Extending a lower bound as orbitals are added: 8 electrons in 7 orbitals of the molecule O=[AsH] with its O–As bond stretched to 2.45 Å

The molecule AsHO (SMILES O=[AsH]), with its O–As bond stretched from 1.58 to 2.45 Å. It lies in the xy plane. Bond lengths in Å: As–H 1.57. We keep 8 electrons in 7 localized RHF/def2-SVP orbitals, and freeze the other 34. Filled in the mean field: 1 = s(As), 2 = σ(As–H), 3 = p(O), 4 = σ(O–As). Empty: 5 = pz(As), 6 = σ*(O–As), 7 = σ*(As–H).

Let a_p and b_p remove an up and a down electron from orbital p, and E_pq = a_p†a_q + b_p†b_q. Then H = Σ h_pq E_pq + ½ Σ (pq|rs) (E_pq E_rs − δ_qr E_ps) is defined by these rounded integrals, with h_pq = h_qp and (pq|rs) = (qp|rs) = (rs|pq). Any others are set to zero. That can drop small repulsion integrals, apart from their mean field, which we add to h. With that and the rounding, this H is only a model of the active space. Energies are in millihartree.
h11 = −2743, h22 = −2717, h33 = −2644, h44 = −2725, h55 = −2421, h66 = −2628, h77 = −2165, h12 = −170, h13 = 9, h14 = −204, h16 = 93, h17 = −98, h23 = −4, h24 = −84, h26 = 47, h27 = −136, h34 = −1, h37 = 13, h46 = −92, h47 = −36, h67 = 10
(11|11) = 491, (11|22) = 313, (11|33) = 186, (11|44) = 334, (11|55) = 384, (11|66) = 232, (11|77) = 337, (22|22) = 559, (22|33) = 181, (22|44) = 301, (22|55) = 320, (22|66) = 215, (22|77) = 481, (33|33) = 779, (33|44) = 340, (33|55) = 208, (33|66) = 634, (33|77) = 189, (44|44) = 421, (44|55) = 329, (44|66) = 374, (44|77) = 305, (55|55) = 385, (55|66) = 243, (55|77) = 321, (66|66) = 645, (66|77) = 221, (77|77) = 461
(12|12) = 19, (14|14) = 40, (15|15) = 72, (16|16) = 15, (17|17) = 42, (24|24) = 15, (25|25) = 17, (27|27) = 122, (34|34) = 9, (36|36) = 33, (45|45) = 23, (46|46) = 102, (47|47) = 17, (57|57) = 17
(11|14) = −11, (11|16) = 10, (11|17) = −14, (11|24) = −8, (11|26) = 10, (11|27) = 66, (11|46) = −73, (11|47) = −12, (11|67) = 11, (22|12) = 34, (22|17) = 60, (22|23) = −8, (22|24) = 22, (22|26) = 8, (22|27) = −81, (22|37) = 11, (22|46) = −55, (22|47) = 16, (22|67) = −13, (33|14) = 25, (33|16) = −27, (33|26) = −27, (33|27) = 17, (33|37) = −35, (33|46) = 176, (44|14) = 44, (44|16) = −24, (44|24) = 10, (44|26) = −11, (44|27) = 45, (44|46) = −11, (44|47) = 14, (55|12) = 13, (55|14) = 16, (55|17) = 12, (55|27) = 48, (55|46) = −54, (66|14) = 26, (66|16) = −27, (66|26) = −25, (66|27) = 25, (66|37) = −25, (66|46) = 159, (77|12) = 15, (77|17) = 35, (77|24) = 13, (77|26) = 8, (77|27) = −72, (77|37) = 10, (77|46) = −53, (77|47) = 9, (77|67) = −8
(12|14) = −9, (12|17) = 25, (12|27) = 8, (14|16) = −24, (14|17) = −13, (15|25) = 13, (15|45) = 17, (15|56) = −8, (15|57) = 13, (16|17) = 9, (17|27) = −13, (17|47) = 8, (24|47) = 13, (25|57) = 15, (26|46) = −10, (27|46) = −13, (34|36) = 15, (37|46) = −13, (45|56) = −12, (47|67) = −9

We have numbered the empty orbitals roughly in order of falling occupation, from a preliminary diagonalization of the whole active space. We begin with orbitals 1 to 5, dropping every term of H that has another, and then bring back the others one at a time. H, E₀, the operators and the sums over orbitals always refer to the orbitals kept so far.

E₀ is the lowest energy of this finite-basis H for 8 electrons with total spin 0. ⟨H⟩ is linear in the moments γ_pq = ⟨E_pq⟩ and Γ(pq|rs) = ⟨E_pq E_rs⟩ − δ_qr γ_ps, the spin-free one- and two-electron reduced density matrices (RDMs). As H is real, we can take the state to be real, with γ_pq = γ_qp and Γ(pq|rs) = Γ(rs|pq) = Γ(qp|sr). Minimizing ⟨H⟩ over all values of the moments that meet a chosen set of necessary conditions is a semidefinite program, and gives a lower bound (the variational 2-RDM method, or bootstrap).

Our operators are the excitations E_pq, the triplet excitations M_pq = √6 b_p†a_q, the singlet pairs S_pq = b_q a_p + b_p a_q, the triplet pairs T_pq = √6 a_q a_p, the hole pairs S† and T†, and c_p = √2 a_p and c†. The square roots only clear fractions. Averaging a state over all directions of its spin leaves γ and Γ unchanged, so we always do so, for trial states too. Then γ and Γ determine the averages of our operators' products. Normal ordering gives
⟨E_pq†E_rs⟩ = δ_pr γ_qs + Γ(qp|rs)
⟨M_pq†M_rs⟩ = 3δ_pr γ_qs − Γ(qp|rs) − 2Γ(qs|rp)
⟨S_pq†S_rs⟩ = Γ(pr|qs) + Γ(ps|qr)
⟨T_pq†T_rs⟩ = Γ(pr|qs) − Γ(ps|qr)
For holes, add 2δ_pq w_rs + 2δ_rs w_pq − δ_ps w_rq − δ_rq w_ps to each Γ(pq|rs), where w = δ − γ.

The N-representability conditions that we impose are:
- Sum rules, two for the number of electrons and one for the total spin: Σ γ_pp = 8, Σ_r Γ(pq|rr) = 7γ_pq and Σ_r Γ(pr|rq) = −2γ_pq.
- Box bounds: 0 ≤ γ_pp ≤ 2, 0 ≤ Γ(pp|qq) ≤ 4, and any other γ is within ±1 and Γ within ±2.
- ⟨A†A⟩ ≥ 0 for each single operator A above.
- The square O†O has ⟨O†O⟩ ≥ 0 for every real combination O of the operators in a chosen basis, so that their moment matrix ⟨A†B⟩ is positive semidefinite. It has a block for each type of operator, and the constant 1 counts as type E. Complete blocks give the P (S, T), Q (S†, T†) and G (E, M) conditions. With only two holes, as at the start, Q alone would already be exact.

This H is small enough to diagonalize, so we do that first. To make a trial state, we take the main kets of the exact lowest state, and optimize and round their amplitudes. This trial state, which we don't normalize, gives an upper bound. In its kets, pq creates the singlet pair a_p†b_q† + a_q†b_p†, and pp creates a_p†b_p†.
ψ = 200|11 22 33 44⟩ − 20|22 33 44 55⟩ − 17|11 22 33 55⟩ − 4|11 33 44 55⟩ − 3|11 24 33 55⟩ − 2|14 22 33 55⟩
Its energy is U ≈ −12963.313, and its correlation energy, counted from its first ket, is 9.3. The orbitals hold 1.98, 2.00, 2.00, 1.99 and 0.04 electrons, each rounded separately. By the gap we mean U minus the lower bound, and by a gain or loss a rise or fall of the lower bound. We also solve with complete blocks beforehand, and use that bound and E₀ to judge our progress and decide when to stop.

We start with the operators that come nearest to annihilating ψ, those whose ⟨A†A⟩ in ψ is under 0.2 times its average over all states with this number and spin:
Block E: all but the constant, E11, E22, E33, E44, E51, E52, E53 and E54
Block M: all but M51, M52, M53 and M54
Block S: S15, S25, S35, S45, S55
Block S†: all but S55†
Block T: T15, T25, T35, T45
Block c: c5
Block c†: all but c5†
The bound is then −13298.

At each step we look for single operators or small groups that would rule out the current minimizer, and shortlist them, mainly by cheap estimates that use ψ. We try each candidate by solving again, and keep the one that raises the bound most per operator. Those that we show or work through are picked afterwards: the winner, and a sample that favours large gains and violations. Choices are made before rounding, and ties or very near ties are broken arbitrarily. Gains, losses and computed bounds follow from the rounded gaps, so a very small gain or loss shows as zero. Moments, matrix entries, weights and other diagnostics are each rounded from unrounded values, so they can disagree in the last digits, or show as zero when small. Numbers are computed in floating point unless they are called proved. Proved bounds are rounded outwards, and the windows between them come from the printed numbers, as do percentages. By the minimizer we mean the optimal moments, taken near their analytic centre if they aren't unique.

The dual solution is a certificate: it writes ⟨H⟩ as the bound plus nonnegative terms, such as weighted squares. A term's slack is its value in ψ, so the slacks add up to the gap and show where the bound, or ψ, falls short. In a tight certificate, an operator's square can therefore have a large weight only if the operator nearly annihilates ψ. A certificate's split into squares isn't unique, so squares that we quote in different places can come from different splits.

Step 1. The gap is 335. We try 18 candidates, and show 8.
Slack in each block or other part of the certificate, leaving out any that rounds to zero: box bounds 327, single operators 2, E 1, M 2, S† 3.
Terms with most slack, taking at most one from each block: 72(2 + Γ(15|15)) has 130; 34(2 + Γ(15|45)) has 69.
(a) The minimizer has Γ(15|25) = −2 (0.00 in ψ; coefficient 26 in ⟨H⟩, counting every term with this moment) and Γ(15|15) = −2 (−0.20 in ψ; coefficient 72 in ⟨H⟩). For A = S11†, B = S12† and C = S55†,
⟨A†A⟩ = 4 − 4γ11 + 2Γ(11|11) = 0
⟨A†B⟩ = −2γ12 + 2Γ(11|12) = 0, ⟨B†B⟩ = 2 − γ11 − γ22 + Γ(11|22) + Γ(12|21) = 0
⟨A†C⟩ = 2Γ(15|15) = −4, ⟨B†C⟩ = 2Γ(15|25) = −4, ⟨C†C⟩ = 4 − 4γ55 + 2Γ(55|55) = 4
So O = A + B + C has ⟨O†O⟩ = −12, against 3.2 in ψ.
Adding S55† would constrain Γ(15|15), Γ(15|45), Γ(15|25), Γ(45|45) and Γ(25|25), whose box-bound terms have slack 130 + 69 + 52 + 42 + 33 = 326. It gains 335.
(b) The minimizer has Γ(15|15) = −2 (−0.20 in ψ; coefficient 72 in ⟨H⟩), Γ(11|11) = 2 and Γ(55|55) = 0. For O = S55 + 0.6 S11,
⟨O†O⟩ = 2Γ(55|55) + 0.72Γ(11|11) + 2.4Γ(15|15) = 0.00 + 1.44 − 4.80 = −3.36, against 1.0 in ψ.
Adding S11 would constrain Γ(15|15), whose box-bound term has slack 130. It gains 101.
Gains from other candidates: E51 → 249; E51, E52 and E54 → 316; M51 → 255; S12 and S14 → 112; S12, S14 and S44 → 153; S22 → 32.
We keep S55†, which puts a singlet pair into pz(As). To see why S11† and S55† go together, note that S11†|22 33 44 55⟩ = S55†|11 22 33 44⟩. These kets have amplitudes −20 and 200 in ψ, so they cancel in S11† + 0.1 S55†. Its square averages to 0 in ψ, against 0.039 for S11† alone. The new certificate has S55† in the square of S11† + 0.47 S14† + 0.36 S12† + 0.13 S55† + …, with weight 139, and its cross terms with S55† supply all of the coefficient 72 of Γ(15|15) in ⟨H⟩.

With 1 operator added, the gap is 0.014. We stop here, and accept this gap against the 0.014 that complete blocks would leave. We try removing each operator in turn, and drop 43 that add little. We keep these, with a gap of 0.014:
Block M: M11, M12, M13, M14, M21, M22, M24, M32, M33, M34, M41, M42, M43
Block S†: all but S15†, S25†, S35† and S45†

The sum-of-squares certificate for the conditions that we chose, rounded to rational numbers and verified in exact arithmetic, proves E₀ ≥ −12963.327.

With the trial state, we have proved −12963.327 ≤ E₀ ≤ −12963.313, a window of 0.014, or 0.15% of ψ's correlation energy. Our earlier diagonalization gave E₀ ≈ −12963.3268, so the lower bound is off by 0.0002 and the upper by 0.0138.

Now bring back orbital 6, σ*(O–As). That can lower E₀, so the last lower bound need not hold.

As before, we first diagonalize H, solve with complete blocks, and make a trial state:
ψ = 20|11 22 35 44⟩ + 17|11 22 35 46⟩ − 7|16 22 35 44⟩ + 6|11 22 36 45⟩ − 2|11 22 35 66⟩ − 2|15 22 36 44⟩ − |11 26 35 44⟩ + |13 22 45 66⟩ − |22 35 44 66⟩
Its energy is U ≈ −13095.641. The orbitals hold 1.91, 2.00, 1.00, 1.51, 1.00 and 0.58 electrons.

With the basis that we have, the bound is −17337.

No operator in the basis acts on the new orbital yet. So for as long as box bounds account for over 30% of the gap, we try whole classes of operators that do, and keep the class that gains most per operator if it closes at least a fifth of the gap. The gap is 4241.
Slack by part: box bounds 3638, single operators 552, M 48, S† 3.
Terms with most slack: 333(2 + Γ(33|46)) has 842; 323(2 + Γ(46|66)) has 623.
The off-diagonal moments that lower the minimizer's energy most, relative to ψ, are Γ(33|46) = −2 (0.53 in ψ; coefficient 352 in ⟨H⟩), Γ(46|66) = −2 (−0.07 in ψ; coefficient 318 in ⟨H⟩), Γ(46|46) = −2 (−0.09 in ψ; coefficient 102 in ⟨H⟩) and Γ(46|55) = 2 (0.53 in ψ; coefficient −108 in ⟨H⟩).
add | gain
E16, E26, E36, E46, E56 | 93
E16, E26, E36, E46, E56, E61, E62, E63, E64, E65, E66 | 932
E61, E62, E63, E64, E65 | 40
M16, M26, M36, M46, M56 | 1248
M16, M26, M36, M46, M56, M61, M62, M63, M64, M65, M66 | 2643
M61, M62, M63, M64, M65 | 965
S16, S26, S36, S46, S56, S66 | 760
S16†, S26†, S36†, S46†, S56†, S66† | 2276
T16, T26, T36, T46, T56 | 2
T16†, T26†, T36†, T46†, T56† | 59
We keep S16†, S26†, S36†, S46†, S56† and S66†.

The gap is 1965.
Terms with most slack: 207(2 − Γ(34|63)) has 515; 185(2 + Γ(33|46)) has 467; the square of T45† with weight 149 has 140.
Off the diagonal, the energy is lowered most by Γ(33|46) = −2 (0.53 in ψ; coefficient 352 in ⟨H⟩), Γ(46|55) = 2 (0.53 in ψ; coefficient −108 in ⟨H⟩), Γ(11|46) = 2 (1.07 in ψ; coefficient −146 in ⟨H⟩) and Γ(46|64) = −0.95 (0.27 in ψ; coefficient 102 in ⟨H⟩).
add | gain
E16, E26, E36, E46, E56 | 41
E16, E26, E36, E46, E56, E61, E62, E63, E64, E65, E66 | 67
E61, E62, E63, E64, E65 | 26
M16, M26, M36, M46, M56 | 545
M16, M26, M36, M46, M56, M61, M62, M63, M64, M65, M66 | 769
M61, M62, M63, M64, M65 | 340
S16, S26, S36, S46, S56, S66 | 0
T16, T26, T36, T46, T56 | 10
T16†, T26†, T36†, T46†, T56† | 41
We keep M16, M26, M36, M46 and M56.

We try the classes once more, but the one that gains most per operator would close less than a fifth of the gap, so we leave it out.

In tables, O combines the new operators, and perhaps some already in the basis, so that its square has a negative average at the minimizer.

Steps 1 to 4, showing only what we keep:
step | gap | add | O | ⟨O†O⟩ | in ψ | gain
1 | 1420 | T34, T36 | T36 + 0.8 T34 | −4.6 | 4.0 | 464
2 | 956 | M55 | M55 − 0.9 M21 − 0.8 M46 | −7.4 | 3.8 | 126
3 | 830 | M31 | M31 − M34 + 0.9 M36 | −3.3 | 2.2 | 48
4 | 782 | M64 | M24 + 0.8 M64 | −2.7 | 2.1 | 68

Step 5. The gap is 714. We try 26 candidates, and show 5.
Slack by part: single operators 9, M 195, S† 44, T 466.
Off the diagonal, the energy is lowered most by Γ(33|46) = −0.45 (0.53 in ψ; coefficient 352 in ⟨H⟩), Γ(26|33) = 1.30 (−0.04 in ψ; coefficient −54 in ⟨H⟩) and Γ(16|33) = 1.10 (−0.24 in ψ; coefficient −54 in ⟨H⟩).
Gains from some candidates: E16, E33 and E55 → 30; M62 → 9; T23 → 24; T15† and T56† → 23; T34† and T36† → 55.
A larger group can help where its members can't. So when progress is slow, we may also add many of a block's operators at once, and repeatedly drop those that the certificate needs least. Of the groups along the way that are small enough for one step (never over 14) and keep over 15% of the gain that the pruning starts with, we take the one that gains most per operator. Blocks that are hardly violated or lack fewer than four operators are left out. A dash means that the operators added gain too little to be worth pruning, or that pruning left no such group.
block | lowest eigenvalue if complete | missing operators | gain from all | group left by pruning | its gain | per operator
E | −4.2 | 37 | 702 | 1, E33, E46, E66 | 421 | 105
M | −2.3 | 15 | 87 | M44, M61 | 40 | 20
S | −0.13 | 21 | 1 | – | – | –
S† | −0.36 | 4 | 11 | – | – | –
T | −2.3 | 13 | 81 | T15, T23, T45, T56 | 72 | 18
T† | −3.0 | 15 | 185 | T34†, T36† | 55 | 28
We keep the constant, E33, E46 and E66.

Steps 6 and 7, showing only what we keep:
step | gap | add | O | ⟨O†O⟩ | in ψ | gain
6 | 293.0 | E44 | E33 + 0.7 E46 + 0.5 E44 − 1.5 | −0.35 | 1.0 | 105.1
7 | 187.9 | E16 | E16 − 0.6 E33 | −0.58 | 0.81 | 52.3

Step 8. The gap is 135.6. We try 30 candidates, and show 10.
Terms with most slack: the square of M26 − 0.67 M11 − 0.54 M33 − 0.4 M41 + … with weight 33 has 51; the square of E33 + 0.73 E66 + 0.54 E46 − 2.15 + … with weight 370 has 15.
add | O | ⟨O†O⟩ | in ψ | gain
E14 | E14 + 0.8 E33 − 0.8 | −1.0 | 0.09 | 24.0
E26 | E26 − 0.6 E33 | −1.2 | 0.42 | 39.3
E62 | E33 − 0.8 E62 − 0.7 | −1.2 | 1.0 | 36.4
E64 | E33 + 0.6 E46 − 0.4 E44 + 0.4 E64 − 0.5 | −0.18 | 0.41 | 33.4
M52 | M56 − 0.6 M52 | −1.0 | 1.7 | 1.9
M61 | M24 − 0.9 M46 + 0.8 M64 − 0.7 M21 − 0.4 M61 | −0.15 | 2.1 | 2.5
M66 | M26 + 0.9 M66 − 0.8 M46 + 0.6 M55 | −1.0 | 1.9 | 16.5
S25† | S25† + 0.4 S56† | −0.21 | 0.19 | 1.4
T23†, T36† | T23† + 0.7 T36† | −2.1 | 1.1 | 25.2
T25†, T56† | T25† − 0.8 T56† | −3.7 | 1.2 | 18.5
We keep E26, which moves an electron from σ*(O–As) to σ(As–H). Since E26 puts an electron into the nearly full σ(As–H), it nearly annihilates ψ, and its square averages to only 0.0043 there. The new certificate has E26 in the square of E33 + 0.62 E66 − 0.1 E26 − 1.98 + …, with weight 275, and its cross terms with E26 supply all of the coefficient −54 of Γ(26|33) in ⟨H⟩.

Step 9. The gap is 96.3. We try 29 candidates, and show 9.
(a) The minimizer has γ33 = 1.22 (1.00 in ψ) and Γ(13|34) = 0.48 (−0.23 in ψ; coefficient 0 in ⟨H⟩). For A = T13†, B = T34† and C = T23†,
⟨A†A⟩ = 6 − 3γ11 − 3γ33 + Γ(11|33) − Γ(13|31) = 0.01
⟨A†B⟩ = 3γ14 + Γ(13|34) − Γ(14|33) = 1.75, ⟨B†B⟩ = 6 − 3γ33 − 3γ44 + Γ(33|44) − Γ(34|43) = 0.60
⟨A†C⟩ = −3γ12 + Γ(12|33) − Γ(13|32) = 0.45, ⟨B†C⟩ = 3γ24 + Γ(23|34) − Γ(24|33) = −0.25, ⟨C†C⟩ = 6 − 3γ22 − 3γ33 + Γ(22|33) − Γ(23|32) = 0
So O = A − 0.8B − 0.4C has ⟨O†O⟩ = −2.9, against 0.07 in ψ.
Adding T13†, T23† and T34† gains 22.7.
(b) The minimizer has Γ(33|46) = −0.32 (0.53 in ψ; coefficient 352 in ⟨H⟩). For A = E33, B = E44, C = E46 and D = E64,
⟨A†A⟩ = γ33 + Γ(33|33) = 1.66
⟨A†B⟩ = Γ(33|44) = 1.47, ⟨B†B⟩ = γ44 + Γ(44|44) = 2.19
⟨A†C⟩ = Γ(33|46) = −0.32, ⟨B†C⟩ = γ46 + Γ(44|46) = 0.45, ⟨C†C⟩ = γ66 + Γ(46|64) = 1.08
⟨A†D⟩ = Γ(33|46) = −0.32, ⟨B†D⟩ = Γ(44|46) = 0.41, ⟨C†D⟩ = Γ(46|46) = −0.49, ⟨D†D⟩ = γ44 + Γ(46|64) = 1.47
So O = A − 0.9B + 0.9C + 0.7D has ⟨O†O⟩ = −0.50, against 0.93 in ψ.
Adding E64 gains 45.9.
Gains from other candidates: E14 → 22.0; E14 and E55 → 22.8; E36 → 0.2; E41 → 17.7; M63 → 0.1; M66 → 7.2; T13† and T34† → 21.4.
We keep E64, which moves an electron from σ(O–As) to σ*(O–As). The new certificate has E64 in the square of E33 + 0.85 E66 + 0.16 E64 − 2.37 + …, with weight 312, and its cross terms with E64 supply −152 of the coefficient −184 of γ46 in ⟨H⟩.

Step 10. The gap is 50.4. We try 30 candidates, and show 10.
(a) The minimizer has Γ(14|33) = −0.37 (0.20 in ψ; coefficient 50 in ⟨H⟩), γ14 = 0.31, γ33 = 1.05, γ44 = 1.39, Γ(14|41) = −1.20 and Γ(33|33) = 0.09. For O = E14 + 0.8 E33 − 0.9,
⟨O†O⟩ = [γ44 + Γ(14|41)] + 0.64[γ33 + Γ(33|33)] + 0.81 + 1.6Γ(14|33) − 1.8γ14 − 1.44γ33 = 0.19 + 0.73 + 0.81 − 0.59 − 0.56 − 1.51 = −0.93, against 0.056 in ψ.
Adding E14 gains 30.8.
(b) The minimizer has Γ(13|34) = 0.44 (−0.23 in ψ; coefficient 0 in ⟨H⟩) and Γ(14|33) = −0.37 (0.20 in ψ; coefficient 50 in ⟨H⟩). For A = T13† and B = T34†,
⟨A†A⟩ = 6 − 3γ11 − 3γ33 + Γ(11|33) − Γ(13|31) = 0.26
⟨A†B⟩ = 3γ14 + Γ(13|34) − Γ(14|33) = 1.75, ⟨B†B⟩ = 6 − 3γ33 − 3γ44 + Γ(33|44) − Γ(34|43) = 0.37
So O = A − B has ⟨O†O⟩ = −2.9, against 0.13 in ψ.
Adding T13† and T34† gains 26.1.
Gains from other candidates: E11 → 1.2; E14 and E55 → 31.3; E41 → 27.5; E42 → 1.0; M23 → 2.8; M44 → 12.3; M61 → 4.8; M63 → 2.1.
We keep E14, which moves an electron from σ(O–As) to s(As).

With 25 operators added, the gap is 19.62. We stop here to keep the program small. We try removing each operator in turn, and drop M31, M56, S56†, T34 and T36, which add little. The gap is then 19.90.

The sum-of-squares certificate for the conditions that we chose, rounded to rational numbers and verified in exact arithmetic, proves E₀ ≥ −13115.54.

With the trial state, we have proved −13115.54 ≤ E₀ ≤ −13095.64, a window of 19.90. Our earlier diagonalization gave E₀ ≈ −13096.83, so the lower bound is off by 18.71 and the upper by 1.19.

Now bring back orbital 7, σ*(As–H).

As before, we first diagonalize H, solve with complete blocks, and make a trial state:
ψ = 50|11 22 35 44⟩ + 43|11 22 35 46⟩ − 17|16 22 35 44⟩ + 16|11 22 36 45⟩ − 6|11 35 44 77⟩ − 6|15 22 36 44⟩ − 5|11 22 35 66⟩ − 5|11 35 46 77⟩ − 2|11 25 33 44⟩ − 2|11 26 35 44⟩ − 2|11 36 45 77⟩ + 2|13 22 45 66⟩ + 2|16 35 44 77⟩ − 2|22 35 44 66⟩ + |11 23 44 57⟩ − |11 25 33 46⟩ − |11 25 37 46⟩ + |11 26 35 47⟩ + |11 27 35 66⟩ + |12 35 44 67⟩ − |12 35 44 77⟩ − |12 35 46 77⟩ + |15 22 33 44⟩ + |15 36 44 77⟩ − |16 23 44 57⟩ − |22 35 44 77⟩ − |22 35 46 77⟩
Its energy is U ≈ −13112.901. The orbitals hold 1.92, 1.97, 1.00, 1.50, 1.00, 0.58 and 0.03 electrons.

With the basis that we have, the bound is −17289.

The gap is 4176.
Off the diagonal, the energy is lowered most by Γ(22|27) = 2 (−0.01 in ψ; coefficient −162 in ⟨H⟩), Γ(27|77) = 2 (0.00 in ψ; coefficient −144 in ⟨H⟩) and Γ(11|27) = −2 (−0.02 in ψ; coefficient 132 in ⟨H⟩).
add | gain
E17, E27, E37, E47, E57, E67 | 1040
E17, E27, E37, E47, E57, E67, E71, E72, E73, E74, E75, E76, E77 | 2260
E71, E72, E73, E74, E75, E76 | 853
M17, M27, M37, M47, M57, M67 | 2087
M17, M27, M37, M47, M57, M67, M71, M72, M73, M74, M75, M76, M77 | 3327
M71, M72, M73, M74, M75, M76 | 1860
S17, S27, S37, S47, S57, S67, S77 | 674
S17†, S27†, S37†, S47†, S57†, S67†, S77† | 2620
T17, T27, T37, T47, T57, T67 | 190
T17†, T27†, T37†, T47†, T57†, T67† | 140
We keep S17†, S27†, S37†, S47†, S57†, S67† and S77†.

The gap is 1556.
Terms with most slack: 89(2 − Γ(12|27)) has 178; the square of S27† − 0.64 S77† − 0.45 S22† − 0.22 S17† + … with weight 76 has 105.
Off the diagonal, the energy is lowered most by γ27 = 1 (−0.01 in ψ; coefficient −272 in ⟨H⟩), Γ(27|77) = 1.70 (0.00 in ψ; coefficient −144 in ⟨H⟩) and Γ(27|55) = −2 (−0.01 in ψ; coefficient 96 in ⟨H⟩).
add | gain
E17, E27, E37, E47, E57, E67 | 852
E17, E27, E37, E47, E57, E67, E71, E72, E73, E74, E75, E76, E77 | 1100
E71, E72, E73, E74, E75, E76 | 500
M17, M27, M37, M47, M57, M67 | 905
M17, M27, M37, M47, M57, M67, M71, M72, M73, M74, M75, M76, M77 | 1248
M71, M72, M73, M74, M75, M76 | 596
S17, S27, S37, S47, S57, S67, S77 | 361
T17, T27, T37, T47, T57, T67 | 172
T17†, T27†, T37†, T47†, T57†, T67† | 75
We keep M17, M27, M37, M47, M57 and M67.

The gap is 651.
Slack by part: box bounds 337, single operators 37, E 15, M 119, S† 143.
Terms with most slack: 51(2 + Γ(27|55)) has 102; 46(2 − Γ(37|66)) has 92; the square of S67† − 0.91 S24† + 0.55 S26† − 0.38 S47† + … with weight 34 has 62.
Off the diagonal, the energy is lowered most by γ27 = 1 (−0.01 in ψ; coefficient −272 in ⟨H⟩), Γ(17|22) = −2 (0.00 in ψ; coefficient 120 in ⟨H⟩), Γ(27|55) = −2 (−0.01 in ψ; coefficient 96 in ⟨H⟩) and γ12 = 0.49 (0.00 in ψ; coefficient −340 in ⟨H⟩).
add | gain
E17, E27, E37, E47, E57, E67 | 374
E17, E27, E37, E47, E57, E67, E71, E72, E73, E74, E75, E76, E77 | 498
E71, E72, E73, E74, E75, E76 | 325
M71, M72, M73, M74, M75, M76 | 203
M71, M72, M73, M74, M75, M76, M77 | 343
S17, S27, S37, S47, S57, S67, S77 | 162
T17, T27, T37, T47, T57, T67 | 47
T17†, T27†, T37†, T47†, T57†, T67† | 96
We keep E17, E27, E37, E47, E57 and E67.

Steps 1 and 2, showing only what we keep:
step | gap | add | O | ⟨O†O⟩ | in ψ | gain
1 | 276.9 | E55 | E37 − E55 + 0.5 E44 | −2.5 | 0.14 | 133.2
2 | 143.7 | E11 | E27 + 0.7 E11 − 0.7 E46 − 0.6 E33 − 0.5 E64 | −0.49 | 0.37 | 56.1

Step 3. The gap is 87.6. We try 29 candidates, and show 12.
Slack by part: single operators 3, E 26, M 22, S† 37.
(a) The minimizer has Γ(27|27) = −0.58 (−0.23 in ψ; coefficient 122 in ⟨H⟩), γ22 = 1.75, γ44 = 1.48, γ77 = 0.108, Γ(27|46) = 0.24, Γ(27|64) = 0.07, Γ(27|72) = 0.016 and Γ(46|64) = 0.36. For O = E27 + 0.3 E72 − 0.1 E64,
⟨O†O⟩ = [γ77 + Γ(27|72)] + 0.09[γ22 + Γ(27|72)] + 0.01[γ44 + Γ(46|64)] + 0.6Γ(27|27) − 0.2Γ(27|46) − 0.06Γ(27|64) = 0.124 + 0.159 + 0.018 − 0.348 − 0.048 − 0.004 = −0.099, against 0.082 in ψ.
Adding E72 gains 25.8.
(b) The minimizer has Γ(27|77) = 0.18 (0.00 in ψ; coefficient −144 in ⟨H⟩). For A = M77 and B = M27,
⟨A†A⟩ = 3γ77 − 3Γ(77|77) = 0
⟨A†B⟩ = −3Γ(27|77) = −0.54, ⟨B†B⟩ = 3γ77 − 2Γ(22|77) − Γ(27|72) = 0.28
So O = A + 0.8B has ⟨O†O⟩ = −0.68, against 0.060 in ψ.
Adding M77 gains 9.4.
Gains from other candidates: E12 → 6.7; E42 → 3.7; E71 → 4.2; M23 → 6.5; M66 → 6.8; M71 → 3.0; M76 → 3.4; S27 and S77 → 10.8; S15† and S25† → 7.8; S25† → 1.6.
We keep E72, which moves an electron from σ(As–H) to σ*(As–H). The new certificate has E72 in the square of E27 + 0.71 E11 + 0.24 E72 − 3.77 + …, with weight 131, and its cross terms with E72 supply 62 of the coefficient 122 of Γ(27|27) in ⟨H⟩.

Step 4. The gap is 61.8. We try 31 candidates.
Terms with most slack: the square of S11† + 0.5 S22† + 0.41 S44† + 0.4 S14† + … with weight 32 has 14; the square of E33 + 0.82 E66 + 0.5 E46 − 2.52 + … with weight 277 has 10; the square of M17 + 0.77 M27 + 0.49 M11 + 0.46 M14 + … with weight 24 has 8.
Off the diagonal, the energy is lowered most by γ12 = 0.05 (0.00 in ψ; coefficient −340 in ⟨H⟩), γ14 = 0.24 (0.20 in ψ; coefficient −408 in ⟨H⟩), Γ(27|27) = −0.36 (−0.23 in ψ; coefficient 122 in ⟨H⟩) and Γ(33|46) = 0.49 (0.53 in ψ; coefficient 352 in ⟨H⟩).
As a check, we then solve for each operator not yet in block E, with these gains: E12 → 3.3; E13 → 1.2; E15 → 0.0; E21 → 2.6; E22 → 2.0; E23 → 0.7; E24 → 1.4; E25 → 0.0; E31 → 1.0; E32 → 1.3; E34 → 1.3; E35 → 0.0; E36 → 1.4; E41 → 0.7; E42 → 1.9; E43 → 1.1; E45 → 0.2; E51 → 0.4; E52 → 0.9; E53 → 0.0; E54 → 0.7; E56 → 0.0; E61 → 0.3; E62 → 0.9; E63 → 2.1; E65 → 0.0; E71 → 4.3; E73 → 3.7; E74 → 5.0; E75 → 0.4; E76 → 5.4; E77 → 2.0.
The best of these is also the best of our candidates. We keep E76, which moves an electron from σ*(O–As) to σ*(As–H). The new certificate has E76 in the square of E47 − 0.76 E17 − 0.2 E76 + 1.05 + …, with weight 22, and its cross terms with E76 supply −8.8 of the coefficient −18 of Γ(47|67) in ⟨H⟩.

Step 5. The gap is 56.4. We try 31 candidates, and show 12.
Slack by part: single operators 2, E 20, M 20, S† 14.
(a) The minimizer has Γ(12|55) = −0.34 (0.00 in ψ; coefficient 26 in ⟨H⟩). For A = S15† and B = S25†,
⟨A†A⟩ = 2 − γ11 − γ55 + Γ(11|55) + Γ(15|51) = 0
⟨A†B⟩ = −γ12 + Γ(12|55) + Γ(15|52) = −0.23, ⟨B†B⟩ = 2 − γ22 − γ55 + Γ(22|55) + Γ(25|52) = 0
So O = A + B has ⟨O†O⟩ = −0.46, against 0.022 in ψ.
Adding S15† and S25† gains 4.4, and separately they gain 0.5 and 0.6.
(b) The minimizer has Γ(12|33) = 0.52 (0.00 in ψ; coefficient 0 in ⟨H⟩), γ33 = 1.03, Γ(11|33) = 1.84, Γ(13|31) = −0.78, Γ(13|32) = −0.32, Γ(22|33) = 1.96 and Γ(23|32) = −0.93. For O = M23 + 0.9 M13,
⟨O†O⟩ = [3γ33 − 2Γ(22|33) − Γ(23|32)] + 0.81[3γ33 − 2Γ(11|33) − Γ(13|31)] − 1.8[2Γ(12|33) + Γ(13|32)] = 0.10 + 0.15 − 1.30 = −1.05, against 0.11 in ψ.
Adding M23 gains 3.1.
(c) The minimizer has Γ(12|55) = −0.34 (0.00 in ψ; coefficient 26 in ⟨H⟩), γ22 = 1.88, γ55 = 1.09, Γ(12|21) = −1.74, Γ(33|33) = 0.07, Γ(33|55) = 1.14 and Γ(55|55) = 0.21. For O = E12 − 0.8 E33 + 0.7 E55,
⟨O†O⟩ = [γ22 + Γ(12|21)] + 0.64[γ33 + Γ(33|33)] + 0.49[γ55 + Γ(55|55)] − 1.6Γ(12|33) + 1.4Γ(12|55) − 1.12Γ(33|55) = 0.14 + 0.70 + 0.64 − 0.83 − 0.48 − 1.28 = −1.11, against 0.09 in ψ.
Adding E12 gains 3.5.
Gains from other candidates: E21 → 2.6; E34 → 0.9; E36 → 1.6; M53 and M56 → 0.1; M66 → 3.1; M72 → 2.3; M74 → 0.6; S15† and S45† → 3.5; S25† → 0.6.
We keep E12, which moves an electron from σ(As–H) to s(As).

Steps 6 to 14, showing only what we keep:
step | gap | add | O | ⟨O†O⟩ | in ψ | gain
6 | 52.9 | M66 | M37 − 0.8 M66 + 0.7 M36 − 0.6 M34 + 0.6 M64 | −0.49 | 0.83 | 3.4
7 | 49.5 | E42 | E47 − 0.9 E33 + 0.9 E42 + 0.8 E12 + 0.8 E55 | −0.34 | 0.16 | 2.8
8 | 46.7 | E63 | E47 + 0.5 E63 | −0.15 | 0.12 | 1.8
9 | 44.9 | E71 | E67 + 0.9 E17 − 0.7 E27 + 0.2 E71 − 0.2 E72 + 0.2 E76 | −0.025 | 0.11 | 1.9
10 | 43.0 | M72 | M27 − 0.2 M72 − 0.1 M55 | −0.061 | 0.064 | 2.3
11 | 40.7 | E73 | E66 + 0.9 E46 − 0.6 E55 − 0.4 E44 − 0.3 E73 | −0.037 | 0.13 | 1.9
12 | 38.8 | M44 | M37 + 0.9 M44 + 0.6 M64 + 0.1 M32 + 0.1 M36 | −0.078 | 0.40 | 1.4
13 | 37.4 | M23 | M23 + 0.7 M13 + 0.6 M46 + 0.4 M43 | −0.23 | 0.085 | 1.5
14 | 35.9 | E74 | E47 − 0.3 E76 + 0.2 E74 | −0.048 | 0.057 | 1.0

With 33 operators added, the gap is 34.9. We stop here to keep the program small. We try removing each operator in turn, and drop 9 that add little. We keep these, with a gap of 36.9:
Block E: 1, E11, E12, E14, E16, E17, E26, E27, E33, E37, E42, E44, E46, E47, E55, E64, E66, E71, E72, E73, E74, E76
Block M: all but M15, M25, M31, M35, M36, M45, M51, M52, M53, M54, M56, M57, M61, M62, M63, M65, M71, M73, M74, M75, M76 and M77
Block S†: all but S13†, S15†, S23†, S25†, S26†, S35†, S45†, S56† and S57†

The sum-of-squares certificate for the conditions that we chose, rounded to rational numbers and verified in exact arithmetic, proves E₀ ≥ −13149.9. These are some of its main squares:
weight | operator | slack
415 | E33 + 0.91 E66 + 0.47 E44 − 3.48 + … | 6.0
157 | E27 + 0.41 E11 + 0.37 E55 − 1.43 + … | 1.8
62 | M27 + 0.53 M17 − 0.28 M55 − 0.2 M44 + … | 2.7
62 | E55 + 0.9 E11 + 0.82 E44 − 3.57 + … | 1.6
46 | M11 + 0.52 M66 + 0.51 M21 + 0.45 M44 + … | 2.7
The sum E44 + E66 counts the electrons in σ(O–As) and σ*(O–As) together, and that number fluctuates much less than its parts: its variance is 0.076 in ψ, against 0.26 for E66 alone.
Since E27 takes an electron from the nearly empty σ*(As–H), it nearly annihilates ψ, and its square averages to only 0.029 there.

With the trial state, we have proved −13149.9 ≤ E₀ ≤ −13112.9, a window of 37.0. Our earlier diagonalization gave E₀ ≈ −13115.7, so the lower bound is off by 34.2 and the upper by 2.8.

Here is a summary, with the gaps that complete blocks would leave, alone and with the T1 and T2 conditions (⟨O†O + OO†⟩ ≥ 0 for every cubic O):
orbitals | operators kept | gap | with P, Q and G | with T1 and T2 too
5 | 24 | 0.014 | 0.014 | 0.014
6 | 44 | 19.90 | 10.15 | 1.645
7 | 68 | 36.9 | 18.01 | 3.62